Ground-state bootstrap of coupled anharmonic modes

On the whole of ℝ², with ħ = 1, H = 0.5p_x² + p_y² + V and
  V = x² + 0.1x⁴ + 0.5y² + 0.1y⁴ + 0.5x²y² + 0.1x³ + 0.25xy.
Bound the ground energy E₀ on both sides.

Bounds, including derived ones, are rounded outwards (lower ones down, upper ones up). Widths, growth factors and percentages come from the printed numbers, and keep two significant digits.

The partial derivatives of V are
  V_x = 0.4x³ + xy² + 0.3x² + 2x + 0.25y
  V_y = x²y + 0.4y³ + 0.25x + y
Stationarity, ⟨[H, O]⟩ = 0, gives
  O = xp_x: ⟨p_x²⟩ = 0.4⟨x⁴⟩ + ⟨x²y²⟩ + 0.3⟨x³⟩ + 2⟨x²⟩ + 0.25⟨xy⟩
  O = yp_y: ⟨p_y²⟩ = 0.5⟨x²y²⟩ + 0.2⟨y⁴⟩ + 0.125⟨xy⟩ + 0.5⟨y²⟩
  O = p_x: 0.4⟨x³⟩ + ⟨xy²⟩ + 0.3⟨x²⟩ + 2⟨x⟩ + 0.25⟨y⟩ = 0
  O = p_y: ⟨x²y⟩ + 0.4⟨y³⟩ + 0.25⟨x⟩ + ⟨y⟩ = 0
So E₀ = ⟨ε⟩, with ε = 0.3x⁴ + 1.5x²y² + 0.3y⁴ + 0.25x³ + 2x² + 0.5xy + y².

Every state has ⟨O†O⟩ ≥ 0, and the ground state also has ⟨O†[H, O]⟩ ≥ 0, as O cannot lower its energy. For O = ∂_x + W, with a polynomial W, these are ⟨P⟩ ≥ 0 and ⟨N⟩ ≥ 0, where
  P = xV_x + W² − W_x, N = ½V_xx − 2WV_x + 0.5W_x² + W_y², and likewise in the other variables, with their own ⟨p²⟩ from above as the first term of P.

From below:
  O = ∂_x + 1.5x + 0.07y + 0.06x² + 0.01xy + 0.06y²: P₁ = 0.4036x⁴ + 0.0012x³y + 1.0073x²y² + 0.0012xy³ + 0.0036y⁴ + 0.48x³ + 0.0384x²y + 0.1814xy² + 0.0084y³ + 4.25x² + 0.46xy + 0.0049y² − 0.12x − 0.01y − 1.5
  O = ∂_y + 0.07x + 0.83y − 0.07xy: P₂ = 0.5049x²y² + 0.2y⁴ − 0.0098x²y − 0.1162xy² + 0.0049x² + 0.2412xy + 1.1889y² + 0.07x − 0.83
  ε − 0.5P₁ − P₂ = 0.0982x⁴ − 0.0006x³y + 0.49145x²y² − 0.0006xy³ + 0.0982y⁴ + 0.01x³ − 0.0094x²y + 0.0255xy² − 0.0042y³ − 0.1299x² + 0.0288xy − 0.19135y² − 0.01x + 0.005y + 1.58
This equals 1.48 + vᵀGv, where the positive pivots of G's Gaussian elimination show that it is a sum of squares:
  v = (y², xy, x², y, x, 1), G = [0.0982, −0.0003, 0.082, −0.0021, 0.006, −0.096; −0.0003, 0.32745, −0.0003, 0.00675, −0.003, 0.013; 0.082, −0.0003, 0.0982, −0.0017, 0.005, −0.081; −0.0021, 0.00675, −0.0017, 0.00065, 0.0014, 0.0025; 0.006, −0.003, 0.005, 0.0014, 0.0321, −0.005; −0.096, 0.013, −0.081, 0.0025, −0.005, 0.1], pivots ≈ 0.098, 0.33, 0.030, 4.7×10⁻⁴, 0.026, 0.0056
Hence E₀ ≥ 1.48.

From above:
  O = ∂_x + 1.8x: N₃ = −1.44x⁴ − 3.6x²y² − 1.08x³ − 6.6x² − 0.9xy + 0.5y² + 0.3x + 2.62
  O = ∂_y + 1.1y: N₄ = −2.2x²y² − 0.88y⁴ + 0.5x² − 0.55xy − 1.6y² + 1.71
  −ε − 0.3N₃ − 0.5N₄ = 0.132x⁴ + 0.68x²y² + 0.14y⁴ + 0.074x³ − 0.27x² + 0.045xy − 0.35y² − 0.09x − 1.641
This equals −1.876 + vᵀGv:
  v = (y², xy, x², y, x, 1), G = [0.14, 0, 0.122, 0, 0.033, −0.177; 0, 0.436, 0, −0.033, 0.0007, 0.021; 0.122, 0, 0.132, −0.0007, 0.037, −0.157; 0, −0.033, −0.0007, 0.004, 0.0015, 0; 0.033, 0.0007, 0.037, 0.0015, 0.044, −0.045; −0.177, 0.021, −0.157, 0, −0.045, 0.235], pivots ≈ 0.14, 0.44, 0.026, 0.0015, 0.031, 0.0078
Hence E₀ ≤ 1.876.

Give weight 1 to x and y and weight 2 to each momentum. Both conditions, for all O up to a total weight, and stationarity, for products of two such O, form a semidefinite program in the moments. Its least and greatest ⟨H⟩ bound E₀, and its duals are checked exactly. The width between the bounds is relative to the zero-point energy, E₀ − min V ≈ 1.63.

constraints | free moments | lower | upper | width | seconds
⟨V⟩ with position moments only | 14 | −0.0001 | none | — | 0.02
weight 2, without ⟨O†[H, O]⟩ ≥ 0 | 11 | 1.50 | none | — | 0.03
weight 2 (8 operators) | 17 | 1.50 | 1.84 | 0.21 | 0.03
weight 3 (16 operators) | 35 | 1.63431 | 1.6417 | 0.0045 | 0.1
weight 4 (30 operators) | 52 | 1.6347233 | 1.634767 | 2.7×10⁻⁵ | 0.5
weight 5 (50 operators) | 85 | 1.63472444 | 1.63472446 | 1.2×10⁻⁸ | 3

Trial states give E₀ ≤ 1.6397 (Hartree product) and E₀ ≤ 1.63472445 (44 oscillator states a variable). The bootstrap's upper bound passes the first at weight 4.

With constraints left out at weight 3, each bound's distance from the opposite end of the best interval, [1.63472444, 1.63472445], grows by the factor in brackets:

restriction | lower | upper
momenta appear in no product | 1.6328 (×4.6) | 1.82 (×27)
⟨O†O⟩ only without momenta | 0.86 (×1900) | 1.82 (×27)
⟨O†[H, O]⟩ ≥ 0 only to weight 2, stationarity kept | 1.50 (×330) | 1.84 (×29)
⟨O†O⟩ only to weight 2 | 1.50 (×330) | 1.84 (×29)
no O of weight 3 acts on y | 1.52 (×280) | 1.81 (×25)

The same constraints bound other means. The further columns are uncertified.

mean of | certified at weight 3 | a loose optimum at weight 2, without ⟨O†[H, O]⟩ ≥ 0 | Hartree product state
x | [−0.0332, −0.0296] | −0.033 | −0.031
y | [0.0006, 0.0065] | 0.0031 | 0.0041
x² | [0.2982, 0.3014] | 0.33 | 0.30
y² | [0.5128, 0.5205] | 0.61 | 0.52
xy | [−0.0208, −0.0164] | −0.029 | −0.00013
x⁴ | [0.265, 0.278] | 0.31 | 0.26
p_x² | [0.8387, 0.8436] | 0.77 | 0.84

The variance of y is at least 0.512, so the dipole sum rule makes its polarizability at least 2 × 0.512² ≥ 0.524. A Gaussian with variances 0.3 and 0.51, centred at (−0.03, 0), gives E₀ ≤ 1.64199, above the best upper bound by 0.45% of the zero-point energy. The harmonic approximation min V + ½Σω, with min V ≈ 0 and ω ≈ 1.28, 1.53, gives 1.405, which is provably too low.